A one-dimensional cluster A₃BC with contact forces

The real line holds three bosons A of mass 1, one particle B of mass 2 and one particle C of mass 2. H = Σpᵢ²/2mᵢ + Σgᵢⱼδ(xᵢ − xⱼ) over ten pairs (ħ = 1), where g(AA) = −3, g(AB) = −1, g(AC) = −2 and g(BC) = −1. Is A₃BC stable, and where is the bottom E of its spectrum?

Decimal bounds, including those on the margin of stability, are rounded outwards (lower ones down, upper ones up). Percentages come from the printed bounds.

A pair of reduced mass μ has the cusp exp(−κ|x|), with κ = −μg: κ(AA) = 3 × 1/2 = 3/2, κ(AB) = 1 × 2/3 = 2/3, κ(AC) = 2 × 2/3 = 4/3 and κ(BC) = 1 × 1 = 1. So A₂ is bound at −½ × 3/2 × 3 = −9/4, AB is bound at −½ × 2/3 × 1 = −1/3, AC is bound at −½ × 4/3 × 2 = −4/3 and BC is bound at −½ × 1 × 1 = −1/2.

Hall–Post: the internal kinetic energy is the sum of the pairs' relative ones with weights (mᵢ + mⱼ)/7, and each weight divides that pair's energy. That gives E ≥ −3 × (9/4)/(2/7) − 3 × (1/3)/(3/7) − 3 × (4/3)/(3/7) − (1/2)/(4/7) = −217/6 ≥ −36.1667.

Barta: E is at least the least Hψ/ψ of any positive ψ. The product ψ of the ten cusps cancels every δ, and decays in each gap at the rate a = Σκ of the pairs spanning it. With vᵢ = −∂ᵢ ln ψ/mᵢ, the ten orderings up to reflection have
ordering | a | v | Hψ/ψ = −Σ½mv² | probability
AAABC | 5, 7, 6, 5 | −5, −2, 1, 1/2, 5/2 | −43/2 | 0.0886
AAACB | 5, 7, 6, 3 | −5, −2, 1, 3/2, 3/2 | −39/2 | 0.1477
AABAC | 5, 7, 22/3, 5 | −5, −2, −1/6, 7/3, 5/2 | −47/2 | 0.0725
AABCA | 5, 7, 22/3, 5 | −5, −2, −1/6, 7/6, 5 | −511/18 | 0.0725
AACAB | 5, 7, 20/3, 3 | −5, −2, 1/6, 11/3, 3/2 | −47/2 | 0.1329
AACBA | 5, 7, 20/3, 5 | −5, −2, 1/6, 5/6, 5 | −499/18 | 0.0798
ABAAC | 5, 20/3, 22/3, 5 | −5, −5/6, −2/3, 7/3, 5/2 | −403/18 | 0.0761
ABACA | 5, 20/3, 22/3, 5 | −5, −5/6, −2/3, 7/6, 5 | −491/18 | 0.0761
ACAAB | 5, 22/3, 20/3, 3 | −5, −7/6, 2/3, 11/3, 3/2 | −415/18 | 0.1269
BAAAC | 3, 20/3, 22/3, 5 | −3/2, −11/3, −2/3, 7/3, 5/2 | −109/6 | 0.1269
The least value, in AABCA, proves E ≥ −511/18 ≥ −28.3889. The probabilities go as 1/Πa, and averaging with their unrounded values gives E ≤ −42627/1862 ≤ −22.8931.

The v need not be a gradient. Squaring ∂ᵢ + mᵢvᵢ proves E ≥ −max Σ½mv² whenever the separation speeds of two neighbours, before and after their exchange, add up to at least −2g: 6 for AA, 2 for AB, 4 for AC and 2 for BC. The optimum rounds to this, with v reversed and negated in mirror images.
ordering | v | Σ½mv²
AAABC | −5.19, −2.19, 0.81, 0.76, 2.54 | 23.22335
AAACB | −5.33, −2.33, 0.67, 1.63, 1.85 | 23.22275
AABAC | −4.95, −1.95, −0.2, 1.85, 2.71 | 23.24785
AABCA | −4.72, −1.72, −0.09, 1.16, 4.3 | 23.2171
AACAB | −5.04, −2.04, 0.11, 3.15, 1.87 | 23.25185
AACBA | −4.81, −1.81, 0.22, 0.97, 4.25 | 23.22665
ABAAC | −4.69, −1.14, −0.89, 2.11, 2.87 | 23.15665
ABACA | −4.45, −1.03, −0.66, 1.31, 4.55 | 23.2473
ACAAB | −4.78, −1.46, 0.39, 3.39, 1.97 | 23.2588
BAAAC | −2.09, −3.64, −0.64, 2.36, 3.04 | 23.2241
In AACAB, for instance, AA has 2 × 3 = 6, AC has 2.15 + 1.85 = 4 with ACAAB, CA has 3.04 + 0.96 = 4 with AAACB and AB has −1.28 + 3.28 = 2 with AACBA. Hence E ≥ −23.2588.

For an upper bound, let the rate in a gap depend freely on the two groups that it separates: a = 4.9 for A–A₂BC, 3.6 for B–A₃C, 5.4 for C–A₃B, 7 for A₂–ABC, 6.9 for AB–A₂C, 7.5 for AC–A₂B and 6.5 for BC–A₃.
ordering | probability | v | Σ½mv² | contacts Σga
AAABC | 0.0898 | −4.9, −2.1, 0.5, 0.55, 2.7 | 21.93 | −14.7 − 21 − 6.5 − 5.4 = −47.6
AAACB | 0.1347 | −4.9, −2.1, 0.5, 1.45, 1.8 | 19.68 | −14.7 − 21 − 13 − 3.6 = −52.3
AABAC | 0.0778 | −4.9, −2.1, −0.25, 2.1, 2.7 | 23.77 | −14.7 − 7 − 7.5 − 10.8 = −40
AABCA | 0.0858 | −4.9, −2.1, −0.25, 1.3, 4.9 | 27.97 | −14.7 − 7 − 7.5 − 9.8 = −39
AACAB | 0.1269 | −4.9, −2.1, 0.05, 3.3, 1.8 | 22.90 | −14.7 − 14 − 13.8 − 3.6 = −46.1
AACBA | 0.0932 | −4.9, −2.1, 0.05, 1, 4.9 | 27.22 | −14.7 − 14 − 6.9 − 4.9 = −40.5
ABAAC | 0.0789 | −4.9, −1, −0.6, 2.1, 2.7 | 22.68 | −4.9 − 6.9 − 22.5 − 10.8 = −45.1
ABACA | 0.0870 | −4.9, −1, −0.6, 1.3, 4.9 | 26.88 | −4.9 − 6.9 − 15 − 9.8 = −36.6
ACAAB | 0.1184 | −4.9, −1.3, 0.6, 3.3, 1.8 | 22.56 | −9.8 − 15 − 20.7 − 3.6 = −49.1
BAAAC | 0.1075 | −1.8, −3.3, −0.6, 2.1, 2.7 | 18.36 | −3.6 − 20.7 − 22.5 − 10.8 = −57.6
The unrounded entries give E ≤ −23.0659, and sums of 3, 8 and 24 such functions, with identical particles told apart and then symmetrized, give −23.0958, −23.1296 and −23.1394 (1.6 s).

Against E ≤ −23.1394, relative gaps are 56% for Hall–Post, 23% for Barta and 0.39% for the unrounded v, whose bound is −23.2297 (20 ms). Uncertified, the optimum's multipliers (and the trial state) give probability 0.121 (0.128) to AAACB, 0.123 (0.124) to AACAB and 0.113 (0.116) to ACAAB, the trial state's three likeliest orderings, while ⟨δ⟩ is 2.52 (2.51) for AA, 2.03 (2.01) for AB, 2.57 (2.57) for AC and 2.23 (2.26) for BC.

The same bound on the fragments gives thresholds of at least −17.9399 for B + A₃C, at least −11.9184 for C + A₃B, at least −9.6112 for A + A₂BC, −19/2 for BC + A₃, at least −6.8986 for AB + A₂C, at least −5.0315 for A₂ + ABC and at least −4.8873 for AC + A₂B. So A₃BC is stable, by at least 5.1995, or about 22% of |E|.